Two spin-½ fermions in a double well, in one dimension

Two spin-½ fermions (ħ = m = 1) move in the continuum on the whole line, in the potential v(x) = −4/cosh²(x + 1) − 4/cosh²(x − 1). They have the Rydberg-dressed repulsion w(r) = 1/[1 + r⁶]. E is the lowest singlet, and E′ the lowest triplet.

Bounds, including those on v and orbital energies, are rounded outwards (lower ones down, upper ones up). Gaps come from the printed numbers.

Cutting the line at ±5 with Neumann conditions can only lower E, and v ≥ −0.006 outside. With one or two particles out there, their repulsion dropped and the rest bounded as below, the energy is at least −3.577 − 0.006 = −3.583 or −2 × 0.006 = −0.012. So a lower bound for |x| < 5 holds on the whole line, up to −3.583.

Inside the cuts, orbitals 1 to 4 have energies of at least −3.577, −2.924, −1.535, −0.564. Dropping w gives E ≥ −2 × 3.577 = −7.154.

A preliminary trial state gives E ≤ −6.67. Bazley's inequality w ≥ P[P(w + c)⁻¹P]⁻¹P − c holds for any projection P and shift c > 0. If P keeps the orbital products with energy under the cutoff −6.67 + c, all others stay at or above −6.67, and a finite matrix gives the bound. For the orbitals (1,1) alone, ⟨w⟩ ≈ 0.585 would become 1/0.8812 − 0.7 ≈ 0.435 at c = 0.7. The cutoff −5.97 keeps (1,1) and (1,2), where 1/(w + 0.7) ≈ [[0.881, 0], [0, 0.736]]. From unrounded entries and orbital energies, H becomes [[−6.71804, 0], [0, −5.84100]], which gives −6.719. The best trial state's main configurations in the first eight orbitals have these uncertified weights.
orbitals | energy | in that matrix's lowest state | in the best trial state
(1,1) | −2 × 3.577 = −7.154 | 1.0000 | 0.9292
(2,2) | −2 × 2.924 = −5.848 | left out | 0.0575
(1,3) | −3.577 − 1.535 = −5.112 | left out | 0.0120
(3,3) | −2 × 1.535 = −3.070 | left out | 0.0007
(2,4) | −2.924 − 0.564 = −3.488 | left out | 0.0004
all others | – | under 0.0005 | 0.0002

Rayleigh–Ritz with walls at ±5 gives upper bounds, and gaps are relative to w's effect, 0.483.
c | cutoff | Neumann states | lower | upper | gap | time
0.7 | −5.97 | 2 | −6.72 | −6.56 | 33% | 50 ms
3 | −3.67 | 6 | −6.6735 | −6.6662 | 1.5% | 50 ms
5 | −1.67 | 18 | −6.6721 | −6.6706 | 0.31% | 60 ms
10 | 3.33 | 61 | −6.67154 | −6.67103 | 0.11% | 70 ms
30 | 23.33 | 231 | −6.671327 | −6.671315 | 0.0025% | 0.14 s
So −6.671327 ≤ E ≤ −6.671315. The trial state has ⟨w⟩ ≈ 0.376 and largest natural occupations 1.882, 0.116, 0.002, under 0.001, with 1.00 and 1.00 particles nearest to x = −1 and 1.

The same method encloses the other state.
state | bound without w (inside the cuts) | main orbitals and weight | lower | upper | minus E
lowest triplet | −6.501 | (1,2), 99% | −6.348960 | −6.348936 | [0.322355, 0.322391]

Other repulsions give:
w | E | E′ − E
0.1/[1 + r⁶] | [−7.09532, −7.09531] | [0.61205, 0.61207]
0.25/[1 + r⁶] | [−7.01281, −7.01280] | [0.55419, 0.55421]
0.5/[1 + r⁶] | [−6.88566, −6.88564] | [0.46598, 0.46602]
1.5/[1 + r⁶] | [−6.50678, −6.50675] | [0.22018, 0.22026]